BH⁵⁺ at a bond length of 6, lowest δ state: from a local energy fitted at a few configurations to a proof

An electron moves around two fixed nuclei on the z axis: A, of charge 5, at z = −3, and B, of charge 1, at z = 3. The boron nucleus is A, not B. The electron's distances are a from A and b from B. E is the lowest level with angular momentum 2 about the z axis. In atomic units, without the constant Coulomb energy between A and B,
  H = −∇²/2 + V, with V = −5/a − 1/b.
A large variational calculation gives E ≈ −1.54983 (computed), and the continuum for this symmetry starts at 0. The task is to prove a lower bound without a basis set.

The configurations are |a − b| ≤ 6 ≤ a + b. Let c = (a² + b² − 36)/(2ab), the cosine of the angle between the directions to A and B. The lowest state is unique and has no nodes beyond those that its symmetry forces, so it is χ times a function of a and b, where χ = (x + iy)². As ∇²χ = 0, ∇²(χf) = χΔf, where Δf = ∇²f + 2∇χ·∇f/χ. Then
  |∇a|² = 1, |∇b|² = 1, ∇a·∇b = c, Δa = 6/a, Δb = 6/b.

The local energy of φ = χ exp(−S) is
  W = Hφ/φ = V + ΔS/2 − |∇S|²/2.
For any state ψ of this form, integration by parts gives ⟨ψ|H − W|ψ⟩ = ∫|∇ψ − ψ∇φ/φ|²/2 ≥ 0, so E ≥ inf W (Barta's inequality). Here S must be finite inside the region. It may have cusps, but no kink across a surface, which would add a delta function to W. It is easy to choose the coefficients that maximize the lowest W on a sample of configurations, but that proves nothing, since the optimum tends to push W down wherever it is not sampled. So minimize W numerically to find a counterexample, a simple configuration where W is lower, add it to the sample, and optimize again. The coefficients are rounded one at a time, optimizing the rest again. Rounding can lower W a little. The final bound is a round number just below inf W, and its gap to E comes from the printed numbers. Where W can diverge, the constraint is that its leading coefficient is not negative. Limits are for ε → 0⁺.

Take S = αa + βb + γ(a − b)² + δ(a − b)³, for which
  W = (3α − 5)/a + 6γ(a − b)/a + 9δ(a − b)²/a + (3β − 1)/b − 6γ(a − b)/b − 9δ(a − b)²/b + 2γ + 6δ(a − b) − 2γc − 6δc(a − b) − (α + 2γ(a − b) + 3δ(a − b)²)²/2 − (β − 2γ(a − b) − 3δ(a − b)²)²/2 − c(α + 2γ(a − b) + 3δ(a − b)²)(β − 2γ(a − b) − 3δ(a − b)²).
The last two terms of S were picked by scanning about 20 simple ones, with constants sized from the variational wave function. That scan already optimized S over all configurations, and proved E ≥ −1.5554 with
  S = 1.588a + 0.11b − 0.0131(a − b)² − 0.00067(a − b)³.
Here the coefficients are found again from a sample, and the known optimum's gap to E sets how finely to round, and when to stop.

Begin with a sample of typical configurations, drawn at random from the variational wave function and moved to the nearest points of a coarse grid:
  a = 1.5, b = 5.5 (on the side of A): W ≈ −3.5152 + 2α + 0.54545β − 9.2121γ + 40.727δ − (0.70711α − 0.14999β − 6.8568γ + 41.141δ)² − (0.69102β + 5.5281γ − 33.169δ)²
  a = 2.5, b = 5.5 (on the side of A): W ≈ −2.182 + 1.2α + 0.5455β − 1.964γ − (0.7071α + 0.01286β − 4.166γ + 18.74δ)² − (0.707β + 4.242γ − 19.09δ)²
  a = 1, b = 6 (on the side of A): W ≈ −5.1667 + 3α + 0.5β − 23.167γ + 160δ − (0.70711α + 0.058926β − 6.4818γ + 48.614δ)² − (0.70465β + 7.0465γ − 52.849δ)²
  a = 2.5, b = 7.5 (on the side of A): W ≈ −2.1333 + 1.2α + 0.4β − 7.4133γ + 51.2δ − (0.70711α + 0.49969β − 2.0742γ + 15.556δ)² − (0.50031β + 5.0031γ − 37.523δ)²
  a = 1.25, b = 6.75 (on the side of A): W ≈ −4.148 + 2.4α + 0.4444β − 20.83γ + 166.2δ − (0.7071α + 0.4662β − 2.65γ + 21.87δ)² − (0.5317β + 5.849γ − 48.25δ)²

Round 1. The best coefficients for the sample are about δ = 0.0056, γ = 0.068, β = −0.254 and α = 1.9524, and the lowest W in it is then −1.5488. That is above the computed E, so W must be lower somewhere else.
A counterexample is a = 6 + ε, b = ε (at B), where
  εW → 3β − 36γ − 324δ − 1.
With these coefficients that is −6.0, so W → −∞. Add it to the sample.

Round 2. The best coefficients for the sample are about δ = −0.00059, γ = −0.0129, β = 0.115 and α = 1.587, and the lowest W in it is then −1.5512.
A counterexample is a = 6.2, b = 0.2 (on the axis, on the side of B), where
  W = −α²/2 − αβ − β²/2 + 15α/31 + 15β − 5400γ/31 − 48600δ/31 − 180/31.
With these coefficients that is −1.5899. Add it to the sample.

Round 3. The best coefficients for the sample are about δ = −0.0006, γ = −0.013, β = 0.1154 and α = 1.5866, and the lowest W in it is then −1.5511.
A counterexample is a = 7, b = 1 (on the axis, on the side of B), where
  W = −α²/2 − αβ − β²/2 + 3α/7 + 3β − 216γ/7 − 1944δ/7 − 12/7.
With these coefficients that is −1.5687. Add it to the sample.

Round 4. The best coefficients for the sample are about δ = −0.00062, γ = −0.0133, β = 0.117 and α = 1.585, and the lowest W in it is then −1.5512.
A counterexample is a = 2, b = 6 (on the side of A), where
  W = −α²/2 − αβ/6 + 20αγ/3 − 40αδ − β²/2 − 20βγ/3 + 40βδ − 160γ²/3 + 640γδ − 1920δ² + 3α/2 + β/2 − 19γ/3 + 28δ − 8/3.
With these coefficients that is −1.5563. Add it to the sample.

Round 5. The best coefficients for the sample are about δ = −0.00076, γ = −0.013, β = 0.107 and α = 1.6, and the lowest W in it is then −1.5543.
A counterexample is a = 1, b = 7 (on the axis, on the side of A), where
  W = −α²/2 − αβ − β²/2 + 3α + 3β/7 − 216γ/7 + 1944δ/7 − 36/7.
With these coefficients that is −1.5638. Add it to the sample.

Round 6. The best coefficients for the sample are about δ = −0.00061, γ = −0.0131, β = 0.12 and α = 1.585, and the lowest W in it is then −1.5552.
A counterexample is a = 2, b = 6.6 (on the side of A), where
  W ≈ −2.6515 + 1.5α + 0.45455β − 8.4939γ + 50.851δ − (0.70711α + 0.30963β − 3.6568γ + 25.232δ)² − (0.63571β + 5.8486γ − 40.355δ)².
With these coefficients that is −1.5569. Add it to the sample.

Round 7. The best coefficients for the sample are about δ = −0.00063, γ = −0.0131, β = 0.115 and α = 1.5842, and the lowest W in it is then −1.5553.
No configuration is much lower now. With S = 1.5842a + 0.115b − 0.0131(a − b)² − 0.00063(a − b)³, the inequality W ≥ −1.556, with its denominators cleared, was verified rigorously for all configurations by Bernstein subdivision. That proves E ≥ −1.556, which leaves a gap of 0.0062 to the computed E. This bound is worse than the −1.5554 that the scan had already proved. Without rounding, the lowest W in the sample could reach −1.5553 (computed). So no coefficients can give more than about that, and the rest of the gap needs more terms.